The order of the low levels of LiHeH⁴⁺ (isosceles triangle with apex angle 90°, R = 0.8 bohr)

Two electrons move in the continuum around fixed nuclei: Li and He are each a distance R from H, at an angle of 90°, where R = 0.8. In atomic units Ĥ = h₁ + h₂ + 1/r₁₂, with h = −∇²/2 − 3/r_Li − 1/r_H − 2/r_He. Energies omit the nuclear repulsion, 2/0.8 + 3/0.8 + 6/1.1314 ≈ 11.553. The point group is Cs, with Li at (0.48, 0, 0), H at (−0.18, −0.44, 0) and He at (−0.63, 0.22, 0). Levels are numbered 1¹A′, 2¹A′, … in each sector. How much of their order can be proved?

Bounds are rounded outwards (lower ones down, upper ones up). Gaps come from the printed numbers.

The states of h below −0.94 are counted by the eigenvalues above 1 of its Birman–Schwinger kernel. Expanding that in 1950 Sturmians, with a bound on the rest, shows that eigenvalue number 30 is at most 0.961, so there are only 29: 19×a′ + 10×a″. Gaussian orbitals |i⟩ approximate those, and 6×a′ + 3×a″ more allow for correlation. Bounds on their residuals prove h ≥ Σ eᵢ|i⟩⟨i| − 0.94(1 − P), where P projects on all 38. These are the main ones used below, with their radius about the centre of charge, their mean inverse distance from each kind of centre (which shows where they sit) and their e:

orbital | √⟨r²⟩ | ⟨1/r_Li⟩ | ⟨1/r_H⟩ | ⟨1/r_He⟩ | e
1a′ | 0.666 | 2.76 | 1.45 | 1.12 | −7.747
2a′ | 0.904 | 1.40 | 1.27 | 2.07 | −5.275
3a′ | 1.14 | 1.04 | 1.38 | 0.98 | −3.675
1a″ | 1.23 | 0.99 | 0.94 | 0.87 | −3.371
4a′ | 1.7 | 0.89 | 0.73 | 0.63 | −2.780
5a′ | 1.6 | 0.87 | 0.79 | 0.91 | −2.315

Without repulsion a configuration has its bare energy, the sum of its e. A state with an electron outside P is only known to lie above −7.747 − 0.94 = −8.687, a ceiling on every bound from these orbitals. Bazley's projection restores part of the repulsion: by Cauchy–Schwarz, 1/r₁₂ is at least the operator that is (Q r₁₂ Q)⁻¹ on a set Q of configurations and 0 elsewhere, so that replacement lowers every level. Here Q holds all 1444 products, and the true Ĥ in the same space gives upper bounds (31 s). Each gap is relative to the level's distance below the one-electron ion at −7.742.

level | leading configuration (uncertified) | its bare energy | lower | upper | gap
1¹A′ | (1a′)² 96% | −7.747 − 7.747 = −15.494 | −13.981 | −13.869 | 1.8%
1³A′ | 1a′ 2a′ over 99% | −7.747 − 5.275 = −13.022 | −12.145 | −12.123 | 0.50%
2¹A′ | 1a′ 2a′ 94% | −7.747 − 5.275 = −13.022 | −11.746 | −11.633 | 2.9%
2³A′ | 1a′ 3a′ 98% | −7.747 − 3.675 = −11.422 | −10.571 | −10.548 | 0.82%
3¹A′ | 1a′ 3a′ 95% | −7.747 − 3.675 = −11.422 | −10.422 | −10.368 | 2.1%
1³A″ | 1a′ 1a″ 98% | −7.747 − 3.371 = −11.118 | −10.302 | −10.281 | 0.83%
1¹A″ | 1a′ 1a″ 95% | −7.747 − 3.371 = −11.118 | −10.190 | −10.146 | 1.8%
3³A′ | 1a′ 4a′ 97% | −7.747 − 2.780 = −10.527 | −9.868 | −9.850 | 0.85%
4¹A′ | 1a′ 4a′ 92% | −7.747 − 2.780 = −10.527 | −9.793 | −9.749 | 2.2%
5¹A′ | (2a′)² 51% | −5.275 − 5.275 = −10.550 | −9.464 | −9.403 | 3.7%
4³A′ | 1a′ 5a′ 70% | −7.747 − 2.315 = −10.062 | −9.410 | −9.379 | 1.9%

The same calculation puts every other level at −9.323 or above, so exactly 6·1 + 5·3 = 21 states lie lower, counting each level's spin and spatial degeneracy. The proved order is 1¹A′ < 1³A′ < 2¹A′ < 2³A′ < 3¹A′ < 1³A″ < 1¹A″ < 3³A′ < 4¹A′ < {5¹A′, 4³A′}, with overlapping enclosures in braces. Repulsion puts 4¹A′ below 5¹A′, although 1a′ 4a′ starts 0.023 above (2a′)².

Separate Temple–Lehmann bounds with correlated Gaussians narrow 1¹A′ to [−13.8773688, −13.8772894], 1³A′ to [−12.125575, −12.125406] and 1³A″ to [−10.284763, −10.284172].

Where one configuration makes up at least half of both a triplet and a singlet of the same symmetry, the best of these enclosures test Hund's rule. The means are those of the pure configuration in each spin:

configuration | levels | ⟨r₁₂⟩ | ⟨1/r₁₂⟩ | singlet − triplet | lower level
1a′ 2a′ | 1³A′, 2¹A′ | 1.25, 0.969 | 0.909, 1.44 | [0.379406, 0.492575] | triplet
1a′ 3a′ | 2³A′, 3¹A′ | 1.30, 1.14 | 0.899, 1.14 | [0.126, 0.203] | triplet
1a′ 1a″ | 1³A″, 1¹A″ | 1.35, 1.22 | 0.867, 1.06 | [0.094172, 0.138763] | triplet
1a′ 4a′ | 3³A′, 4¹A′ | 1.67, 1.62 | 0.706, 0.856 | [0.057, 0.119] | triplet